Magnetization steps of spins 3/2 on a 6-site fragment of the face-centred cubic lattice

All 6 sites have spin s = 3/2. H = Σ J Sᵢ·Sⱼ over 9 bonds:
J = 1 on 1–2, 1–3, 1–4, 2–4, 2–6, 3–4, 3–6, 4–5, 4–6
Bound the lowest energy E(S) of each total spin. With M the total Sᶻ, which M are provably the ground state's in H − hM?

Bounds on E(S) are rounded outwards (lower ones down, upper ones up). Gaps, steps and percentages come from the printed numbers.

The polarized state has E(9) = 9×2.25 = 20.25. A magnon Σ uᵢS⁻ᵢ lowers this by ε if εuᵢ = Σⱼ J sⱼ(uᵢ − uⱼ). Here Σⱼ J sⱼ is 4.5 on {1,2,3,6}, 7.5 on {4} and 1.5 on {5}, which leads to ε(ε − 3/2)(ε − 9/2)²(ε − 15/2)(ε − 9) = 0. The largest ε is 9. With each spin split into 2s spins 1/2, magnons are bosons whose hard cores and SᶻSᶻ repulsion (J > 0) only raise the energy, so E(9 − k) ≥ 20.25 − 9k, and ε is the saturation field. A mode with this ε has u = 1 on {1,2,3,5,6} and −5 on {4}.

For S = 6, split H − (25/4)M into solvable pieces, whose minima add up to a lower bound. S(A) sums the spins on the sites A, and a ⊗ b → c gives the sizes of two spins and of their sum. M′ is a piece's own M:
  (1/4) S₄·S(1,5) − (5/8)M′ is least at 3/2 ⊗ 3 → 3/2: (1/4)×(−6) − (5/8)×(3/2) = −39/16; likewise S₄·S(2,5), S₄·S(3,5) and S₄·S(5,6)
  (3/16) S(1,2,4)² − (15/16)M′ is least at spin 3/2: (3/16)×(15/4) − (15/16)×(3/2) = −45/64; likewise S(1,3,4)², S(2,4,6)² and S(3,4,6)²
  (5/8) S(1,6)·S(2,3) − (15/4)M′ is least at 3 ⊗ 3 → 5: (5/8)×3 − (15/4)×5 = −135/8
Bonds in several pieces get their full J: 5/8 + 3/8 = 1 on 1–2; 2×3/8 + 1/4 = 1 on 1–4; 4×1/4 = 1 on 4–5 (and bonds equivalent by symmetry). The pieces' fields total 15/4 + 2×15/16 + 5/8 = 25/4 on 1, 2, 3, 6; 4×15/16 + 4×5/8 = 25/4 on 4; 4×5/8 = 5/2 on 5. The field missing on single spins costs at most (15/4)×(3/2) = 45/8. Subtract the squares' s(s+1) terms, 135/16. The sum is −4×39/16 − 4×45/64 − 135/8 − 45/8 − 135/16 = −87/2, so at M = S, E(S) ≥ −87/2 + (25/4)S.

A moment bound minimizes ⟨H⟩ requiring only ⟨O†O⟩ ≥ 0 for spin polynomials O of a given degree (at degree 3, scalars and vectors on connected sites), and that S² acts as S(S+1) in the moments used. From degree 2 it also uses two facts about a sector's lowest state: ⟨[H, Sᵢ·Sⱼ×Sₖ]⟩ = 0, and ⟨[O, [H, O]]⟩ ≥ 0 for O = Σ c Sᵢ·Sⱼ. At S = 6 the sizes are 5 (<0.1 s), 33 (<0.1 s) and 112 (0.2 s) moments. Certified bounds on E(S), with the pieces retuned for each S:
S | multiplets | magnons ≥ | pieces ≥ | degree 1 ≥ | degree 2 ≥ | degree 3 ≥ | trial ≤
8 | 5 | 11.250 | 9.937 | 2.249 | 11.249 | 11.249 | 11.250
7 | 15 | 2.250 | 1.107 | −5.242 | 3.249 | 3.249 | 3.251
6 | 35 | −6.750 | −6.000 | −10.300 | −3.751 | −3.751 | −3.749
5 | 64 | −15.750 | −11.250 | −14.357 | −8.251 | −8.251 | −8.249
4 | 96 | −24.750 | −15.195 | −17.411 | −11.751 | −11.751 | −11.749
3 | 120 | −33.750 | −17.750 | −19.459 | −14.251 | −14.251 | −14.249
2 | 120 | −42.750 | −18.750 | −20.494 | −15.751 | −15.751 | −15.749
1 | 90 | −51.750 | −19.750 | −20.489 | −16.251 | −16.251 | −16.249
0 | 34 | −60.750 | −20.250 | −18.751 | −15.751 | −15.751 | −15.749

Relative to the spectrum's width, about 20.25 + 16.249 = 36.499, the worst gaps to the trial energies are 123% for magnons (at S = 0), 12% for pieces (at S = 0), 25% for degree 1 (at S = 8), mere rounding for degree 2 and mere rounding for degree 3.

M = S is lowest wherever its trial energy − hS is below the lower bound − hS′ of every other spin S′. That proves these steps below saturation:
  M = 1 between h = 0 and −15.751 + 16.249 = 0.498
  M = 2 between h = −15.749 + 16.251 = 0.502 and −14.251 + 15.749 = 1.498
  M = 3 between h = −14.249 + 15.751 = 1.502 and −11.751 + 14.249 = 2.498
  M = 4 between h = −11.749 + 14.251 = 2.502 and −8.251 + 11.749 = 3.498
  M = 5 between h = −8.249 + 11.751 = 3.502 and −3.751 + 8.249 = 4.498
  M = 6 between h = −3.749 + 8.251 = 4.502 and 3.249 + 3.749 = 6.998
  M = 7 between h = 3.251 + 3.751 = 7.002 and 11.25 − 3.251 = 7.999
  M = 8 between h = 11.25 − 3.249 = 8.001 and 20.25 − 11.25 = 9
The widest of these, at 2/3 of the full M, spans 28% of the saturation field. With the upper and lower bounds swapped, the same test shows that S = 0 is never lowest at any h ≥ 0.